Testing the correlations of four spins 1

Let Cᵢⱼ = ⟨Sᵢ·Sⱼ⟩, with ħ = 1. Does any state have these values?
  (a) C₁₂ = 0.1, C₁₃ = −1.5, C₁₄ = −0.8, C₂₃ = −0.6, C₂₄ = −1.9, C₃₄ = −0.6
  (b) C₁₂ = 0.5, C₁₃ = −0.9, C₁₄ = −1.1, C₂₃ = −0.8, C₂₄ = −0.9, C₃₄ = 0.5
  (c) C₁₂ = −0.6, C₁₃ = −0.8, C₁₄ = 0, C₂₃ = 0, C₂₄ = −0.8, C₃₄ = −1.2
  (d) C₁₂ = −0.2, C₁₃ = −0.6, C₁₄ = −1.4, C₂₃ = −1.3, C₂₄ = −0.6, C₃₄ = 0

(a) Each lies in a pair's range, [−2, 1]. The total spin S of a group fixes Σ Sᵢ·Sⱼ over its pairs at [S(S+1) − Σ s(s+1)]/2, and two groups with largest spins a ≥ b have a scalar product of at least −b(a + 1). So sums of C have floors, which the tables test on each group of sites.

For three sites, the sum over all pairs is at least (0 − 3·2)/2, at S = 0. The sum from each site in turn to the rest, such as C₁₂ + C₁₃, is at least (−1)·3.
sites | all pairs ≥ −3 | each site with the rest ≥ −3
1 2 3 | −2 | −1.4, −0.5, −2.1
1 2 4 | −2.6 | −0.7, −1.8, −2.7
1 3 4 | −2.9 | −2.3, −2.1, −1.4
2 3 4 | −3.1 | −2.5, −1.2, −2.5

So no state has them: C₂₃ + C₂₄ + C₃₄ = −0.6 − 1.9 − 0.6 = −3.1 is 3.3% beyond its floor.

(b) Each lies in a pair's range, [−2, 1].

sites | all pairs ≥ −3 | each site with the rest ≥ −3
1 2 3 | −1.2 | −0.4, −0.3, −1.7
1 2 4 | −1.5 | −0.6, −0.4, −2
1 3 4 | −1.5 | −2, −0.4, −0.6
2 3 4 | −1.2 | −1.7, −0.3, −0.4

For four sites, the sum over all pairs is at least (0 − 4·2)/2, at S = 0. The sum from each site in turn to the rest, such as C₁₂ + C₁₃ + C₁₄, is at least (−1)·4. The three ways of splitting them into two pairs give sums such as C₁₃ + C₁₄ + C₂₃ + C₂₄, of at least (−2)·3.
sites | all pairs ≥ −4 | each site with the rest ≥ −4 | two against two ≥ −6
1 2 3 4 | −2.7 | −1.5, −1.2, −1.2, −1.5 | −3.7, −0.9, −0.8

All pass, which alone proves nothing. They belong to the mixture of 50% ↑₁↑₂↓₃↓₄, 30% (1,4)↑₂↓₃ and 20% (1,3)(2,4), where (i,j) is a singlet and an arrow a fully polarized spin.

(c) Each lies in a pair's range, [−2, 1].

sites | all pairs ≥ −3 | each site with the rest ≥ −3
1 2 3 | −1.4 | −1.4, −0.6, −0.8
1 2 4 | −1.4 | −0.6, −1.4, −0.8
1 3 4 | −2 | −0.8, −2, −1.2
2 3 4 | −2 | −0.8, −1.2, −2

sites | all pairs ≥ −4 | each site with the rest ≥ −4 | two against two ≥ −6
1 2 3 4 | −3.4 | −1.4, −1.4, −2, −2 | −1.6, −1.8, −3.4

All pass. They belong to the mixture of 60% (3,4)↓₁↑₂ and 40% (1,3)(2,4).

(d) Each lies in a pair's range, [−2, 1].

sites | all pairs ≥ −3 | each site with the rest ≥ −3
1 2 3 | −2.1 | −0.8, −1.5, −1.9
1 2 4 | −2.2 | −1.6, −0.8, −2
1 3 4 | −2 | −2, −0.6, −1.4
2 3 4 | −1.9 | −1.9, −1.3, −0.6

sites | all pairs ≥ −4 | each site with the rest ≥ −4 | two against two ≥ −6
1 2 3 4 | −4.1 | −2.2, −2.1, −1.9, −2 | −3.9, −2.9, −1.4

So no state has them: C₁₂ + C₁₃ + C₁₄ + C₂₃ + C₂₄ + C₃₄ = −0.2 − 0.6 − 1.4 − 1.3 − 0.6 = −4.1 is 2.5% beyond its floor.